He⁺ in a 120° wedge of a ball: hypervirial bounds

In atomic units, H = −½∇² − 2/r acts in the 3D continuum region r < 5, 0 < φ < 2π/3, with ψ = 0 at r = 5 and ψ = 0 on the flat part of the boundary. The wave function is regular at r = 0. Use moments of the density to locate E, the lowest level with the angular factor (sin θ)^(3/2) sin(3φ/2), and its force on the wall at r = R = 5, meaning −∂E/∂R at fixed potential. Levels are counted within that sector.

Bounds, including intermediate ones, are rounded outwards (lower ones down, upper ones up). Gaps come from the printed numbers.

With r = 5x and e = 50E, u = r × (radial function) obeys −u″ + Qu = eu, where Q = (15/4)/x² − 20/x. Let ∫u² dx = 1 and w = u′(1)². For g(0) = 0, the commutator with g∂ + ∂g gives ⟨Dg⟩ = g(1)w, where Dg = ½g‴ + 2(e − Q)g′ − Q′g. So
  g = x: w = 2e + 20⟨1/x⟩
  g = x²: w = 4e⟨x⟩ − (15/2)⟨1/x⟩ + 60
  g = x³: w = 6e⟨x²⟩ − 12 + 100⟨x⟩
  g = x⁴: w = 8e⟨x³⟩ − (21/2)⟨x⟩ + 140⟨x²⟩
  g = x⁵: w = 10e⟨x⁴⟩ + 180⟨x³⟩
  g = x⁶: w = 12e⟨x⁵⟩ + (45/2)⟨x³⟩ + 220⟨x⁴⟩
  g = x⁷: w = 14e⟨x⁶⟩ + 60⟨x⁴⟩ + 260⟨x⁵⟩
  g = x⁸: w = 16e⟨x⁷⟩ + (231/2)⟨x⁵⟩ + 300⟨x⁶⟩
If Dg > 0 inside and g(1) ≤ 0, the two sides have opposite signs, so no level has that e. Dg is linear in e, so checking two energies excludes all between. The windows below are placed knowing the levels, from local-energy bounds.

Removing the wall at r = 5 lowers every level, to the Coulomb level n = 3/2 + 1 = 5/2, so E ≥ −2²/(2·2.5²) = −0.3200. The search therefore starts at e = −16.

g = 2x − 2x² + 120x³ − 569x⁴ + 984x⁵ − 752x⁶ + 217x⁷ has g(1) = 0 and
  x·Dg = e(4x − 8x² + 720x³ − 4552x⁴ + 9840x⁵ − 9024x⁶ + 3038x⁷) + 55 − 1560x + (35949/2)x² − 79660x³ + 160200x⁴ − 152420x⁵ + 56420x⁶.
At e = −16 that is 55 − 1624x + (36205/2)x² − 91180x³ + 233032x⁴ − 309860x⁵ + 200804x⁶ − 48608x⁷, which stays above 1.4 on 0 < x < 1, coming closest near x = 0.38.
At e = −15 that is 55 − 1620x + (36189/2)x² − 90460x³ + 228480x⁴ − 300020x⁵ + 191780x⁶ − 45570x⁷, which stays above 0.43 on 0 < x < 1, coming closest near x = 0.40.
This excludes −16 ≤ e ≤ −15.

g = 2x − 17x² + 199x³ − 826x⁴ + 1570x⁵ − 1547x⁶ + 777x⁷ − 158x⁸ has g(1) = 0 and
  x·Dg = e(4x − 68x² + 1194x³ − 6608x⁴ + 15700x⁵ − 18564x⁶ + 10878x⁷ − 2528x⁸) + 335/2 − 3408x + 28573x² − 115640x³ + (495585/2)x⁴ − 293720x⁵ + 183771x⁶ − 47400x⁷.
At e = −15 that is 335/2 − 3468x + 29593x² − 133550x³ + (693825/2)x⁴ − 529220x⁵ + 462231x⁶ − 210570x⁷ + 37920x⁸, which stays above 1.8 on 0 < x < 1, coming closest near x = 0.18.
At e = −13 that is 335/2 − 3460x + 29457x² − 131162x³ + (667393/2)x⁴ − 497820x⁵ + 425103x⁶ − 188814x⁷ + 32864x⁸, which stays above 0.45 on 0 < x < 1, coming closest near x = 0.43.
This excludes −15 ≤ e ≤ −13.

g = x + 2x² − 115x³ + 582x⁴ − 1229x⁵ + 1295x⁶ − 676x⁷ + 140x⁸ has g(1) = 0 and
  x·Dg = e(2x + 8x² − 690x³ + 4656x⁴ − 12290x⁵ + 15540x⁶ − 9464x⁷ + 2240x⁸) + 5 + 1500x − 17611x² + 81480x³ − (384165/2)x⁴ + 244340x⁵ − 159590x⁶ + 42000x⁷.
At e = 0 that is 5 + 1500x − 17611x² + 81480x³ − (384165/2)x⁴ + 244340x⁵ − 159590x⁶ + 42000x⁷, which stays above 0.37 on 0 < x < 1, coming closest near x = 0.32.
At e = 3 that is 5 + 1506x − 17587x² + 79410x³ − (356229/2)x⁴ + 207470x⁵ − 112970x⁶ + 13608x⁷ + 6720x⁸, which stays above 0.31 on 0 < x < 1, coming closest near x = 0.67.
This excludes 0 ≤ e ≤ 3.

Local-energy bounds show that the lowest level is the only one between e = −13 and 0, with the next Δ ≈ 36.9 higher. For each degree of g, linear programs extend chains of excluded windows inwards from those two values until the steps become small, each aimed part of the way to the known level and checked exactly. On what is left, any g with g(1) = 1 puts w between the extremes of Dg.
degree | new windows | e ≥ | e ≤ | gap/Δ | w ≥ | w ≤ | seconds
4 | 0 | −13 | 0 | 0.35 | 16 | 44 | 0.06
6 | 0 | −13 | 0 | 0.35 | 16 | 44 | 0.09
8 | 12 | −12.4 | −10.3 | 0.057 | 18.1 | 22.0 | 0.3
10 | 10 | −11.67 | −10.85 | 0.022 | 19.4 | 21.0 | 0.4
12 | 14 | −11.505 | −11.477 | 7.6e-4 | 19.717 | 19.767 | 0.6
14 | 14 | −11.4908 | −11.4879 | 7.9e-5 | 19.7428 | 19.7480 | 0.7
The best of these give −0.229816 ≤ E ≤ −0.229758, and the force w/(2R³) = w/250 lies between 0.078971 and 0.078992.

The eigenfunction has e ≈ −11.49, ⟨1/x⟩ ≈ 2.136, ⟨x⟩ ≈ 0.5273 and ⟨x²⟩ ≈ 0.3044 (uncertified), so the first relation reads w ≈ −22.98 + 42.72 ≈ 19.7.